Cluster expansion of a lattice gas on the compressed body-centred tetragonal lattice: how to share the energy among clusters

The infinite compressed body-centred tetragonal lattice consists of the integer points (x, y, z) with all three coordinates even or all odd, with metric R² = 2x² + 2y² + z². Each site has an occupation n = 0 or 1, and H = Σ V nᵢnⱼ + Σ W nᵢnⱼnₖ − Σ μ nᵢ, counting each pair once, with couplings labelled by symmetry class. W acts on every image of the triangle (0,0,0), (1,1,1), (0,0,2) (4 per site).

class | R² | example | pairs per site
1 | 4 | (0,0,0) to (0,0,2) | 1
2 | 5 | (0,0,0) to (1,1,1) | 4
4 | 12 | (0,0,0) to (2,0,2) | 4

Bound the ground-state energy per site, E₀, for (V₁, V₂, V₄, W, μ) = (3, 3, 2, −1, 17), (20, 8, −3, 7, 19) and (−8, 6, 3, −1, 41).

With spatial averages θ = ⟨n⟩, P = ⟨nᵢnⱼ⟩ and T = ⟨nᵢnⱼnₖ⟩, the energy per site is E = V₁P₁ + 4V₂P₂ + 4V₄P₄ + 4WT − μθ. If a cluster's energy ε averages to E over its symmetry images, then E₀ ≥ min ε. Equal shares divide each coefficient by the number of such terms in the cluster. Optimized shares, from a linear program, move weight between terms that are congruent under the lattice's symmetries. Consistent marginals also allow differences of congruent products that are not in H, which average to zero too. Every bound is checked exactly on all states. The clusters need not be nested, and a site's letter also stands for its value.

sites | cluster | terms in θ, P₁, P₂, P₄, T | states up to symmetry
6 | a (0,0,0), b (2,0,0), c (1,−1,1), d (1,1,1), e (0,0,2), f (2,0,2) | 6, 2, 8, 2, 4 | 21
8 | a (1,−1,−1), b (1,1,−1), c (0,0,0), d (2,0,0), e (1,−1,1), f (1,1,1), g (0,0,2), k (2,0,2) | 8, 4, 12, 4, 8 | 55
10 | a (0,0,−2), b (2,0,−2), c (1,−1,−1), d (1,1,−1), e (0,0,0), f (2,0,0), g (1,−1,1), k (1,1,1), l (0,0,2), m (2,0,2) | 10, 6, 16, 6, 12 | 204
14 | a (0,0,−2), b (2,0,−2), c (0,2,−2), d (2,2,−2), e (1,1,−1), f (0,0,0), g (2,0,0), k (0,2,0), l (2,2,0), m (1,1,1), o (0,0,2), p (2,0,2), r (0,2,2), s (2,2,2) | 14, 9, 16, 16, 12 | 1422

The 6-site cluster can be checked by hand. The table below lists its states up to symmetry, with their sums of the terms in θ, P₁, P₂, P₄, T, and their energies.
For (3, 3, 2, −1, 17), equal shares for (θ, P₁, P₂, P₄, T) are (−17/6, 3/2, 3/2, 4, −1), which gives ε₁ ≥ −35/6. Adding −(1/12)(abc + abd + cef + def) + (1/12)(acd + bcd + cde + cdf), which averages to 0, gives ε₁′ ≥ −17/3.
For (20, 8, −3, 7, 19), equal shares are (−19/6, 10, 4, −6, 7), which gives ε₂ ≥ −37/3. Adding (55/24)(a + b + e + f) − (55/12)(c + d) − (31/8)(ab + ef) + (31/4)cd, which averages to 0, gives ε₂′ ≥ −31/4.
For (−8, 6, 3, −1, 41), equal shares are (−41/6, −4, 3, 6, −1), which gives ε₃ ≥ −70/3. Adding (31/48)(a + b + e + f) − (31/24)(c + d) − (15/16)(abc + abd + cef + def) + (15/16)(acd + bcd + cde + cdf), which averages to 0, gives ε₃′ ≥ −83/4.

abcdef | sums of its terms | 6ε₁ | 12ε₁′ | 6ε₂ | 8ε₂′ | 6ε₃ | 16ε₃′
000000 | 0, 0, 0, 0, 0 | 0 | 0 | 0 | 0 | 0 | 0
000001 | 1, 0, 0, 0, 0 | −17 | −34 | −19 | −7 | −41 | −99
000011 | 2, 0, 0, 0, 0 | −34 | −68 | −38 | −45 | −82 | −198
000100 | 1, 0, 0, 0, 0 | −17 | −34 | −19 | −62 | −41 | −130
000101 | 2, 0, 1, 0, 0 | −25 | −50 | −14 | −37 | −64 | −181
000111 | 3, 0, 2, 0, 0 | −33 | −67 | −9 | −43 | −87 | −247
001100 | 2, 0, 0, 0, 0 | −34 | −68 | −38 | −62 | −82 | −260
001101 | 3, 0, 2, 0, 0 | −33 | −65 | −9 | −5 | −87 | −248
001111 | 4, 0, 4, 0, 0 | −32 | −64 | 20 | 21 | −92 | −266
010001 | 2, 1, 0, 0, 0 | −25 | −50 | 22 | 66 | −106 | −262
010010 | 2, 0, 0, 1, 0 | −10 | −20 | −74 | −62 | −46 | −102
010011 | 3, 1, 0, 1, 0 | −18 | −36 | −33 | −20 | −111 | −265
010101 | 3, 1, 2, 0, 1 | −30 | −60 | 93 | 124 | −117 | −312
010110 | 3, 0, 2, 1, 0 | −9 | −18 | −45 | −60 | −51 | −136
010111 | 4, 1, 3, 1, 1 | −14 | −29 | 62 | 70 | −104 | −282
011101 | 4, 1, 4, 0, 2 | −35 | −68 | 164 | 244 | −128 | −332
011110 | 4, 0, 4, 1, 0 | −8 | −14 | −16 | 4 | −56 | −140
011111 | 5, 1, 6, 1, 2 | −10 | −19 | 157 | 222 | −97 | −254
110011 | 4, 2, 0, 2, 0 | −2 | −4 | −28 | −26 | −140 | −332
110111 | 5, 2, 4, 2, 2 | 5 | 8 | 133 | 152 | −121 | −332
111111 | 6, 2, 8, 2, 4 | 12 | 24 | 294 | 392 | −102 | −272

For (3, 3, 2, −1, 17), take particles only where z ≡ 0 mod 3 (3-site cell, space group I4/mmm). Its moments (θ, P₁, P₂, P₄, T) are (1/3, 0, 0, 0, 0), so E₀ ≤ −17/3. The table gives a lowest state of each cluster under equal shares, and its lower bounds. Gaps, in brackets, are relative to the ordering energy (a uniformly random configuration’s energy minus this one’s), −13/4 + 17/3 = 29/12. An entry “same” repeats the bound to its left.

sites | lowest state | equal | optimized | marginals
6 | 011101 | −35/6 (6.9%) | −23/4 (3.4%) | −17/3
8 | 11000011 | −17/2 (117%) | −17/3 | same
10 | 1100001111 | −36/5 (63%) | −17/3 | same
14 | 11110000001111 | −68/7 (167%) | −17/3 | same

So E₀ = −17/3. On 6 sites equal shares pick 011101, which, averaged over the cluster's symmetries, gives ⟨c⟩ = 1 but ⟨a⟩ = 1/2, although these are congruent. On 6 sites optimized shares still allow 000011 (1/2) and 011101 (1/2), which give ⟨acd⟩ = 1/4 but ⟨abc⟩ = 0.

For (20, 8, −3, 7, 19), take particles only where x + y + z ≡ 0 mod 4 (4-site cell, space group I4/mmm). Its moments are (1/4, 0, 0, 1/4, 0), so E₀ ≤ −31/4. Gaps, in brackets, are relative to the ordering energy, 4 + 31/4 = 47/4.

sites | lowest state | equal | optimized | marginals
6 | 010010 | −37/3 (39%) | −31/3 (22%) | −31/4
8 | 11000011 | −19/2 (15%) | −31/4 | same
10 | 0100100001 | −97/10 (17%) | −31/4 | same
14 | 01100100100110 | −99/7 (54%) | −31/4 | same

So E₀ = −31/4. On 6 sites optimized shares still allow 001100 (1/3) and 010010 (2/3), which give ⟨cd⟩ = 1/3 but ⟨ab⟩ = 0.

For (−8, 6, 3, −1, 41), take vacancies only at (0,0,0), with periods (0,0,2), (2,2,0), (2,−2,0) (4-site cell, space group P4/mmm). Its moments are (3/4, 3/4, 1/2, 1/2, 1/2), so E₀ ≤ −83/4. Gaps, in brackets, are relative to the ordering energy, −14 + 83/4 = 27/4.

sites | lowest state | equal | optimized | marginals
6 | 110011 | −70/3 (38%) | −22 (19%) | −83/4
8 | 01110111 | −83/4 | same | same
10 | 1100110011 | −329/15 (18%) | −83/4 | same
14 | 11110111101111 | −1906/63 (141%) | −22 (19%) | same

So E₀ = −83/4.

The linear programs for the two largest clusters took 0.1 s on 10 sites and 0.7 s on 14 sites.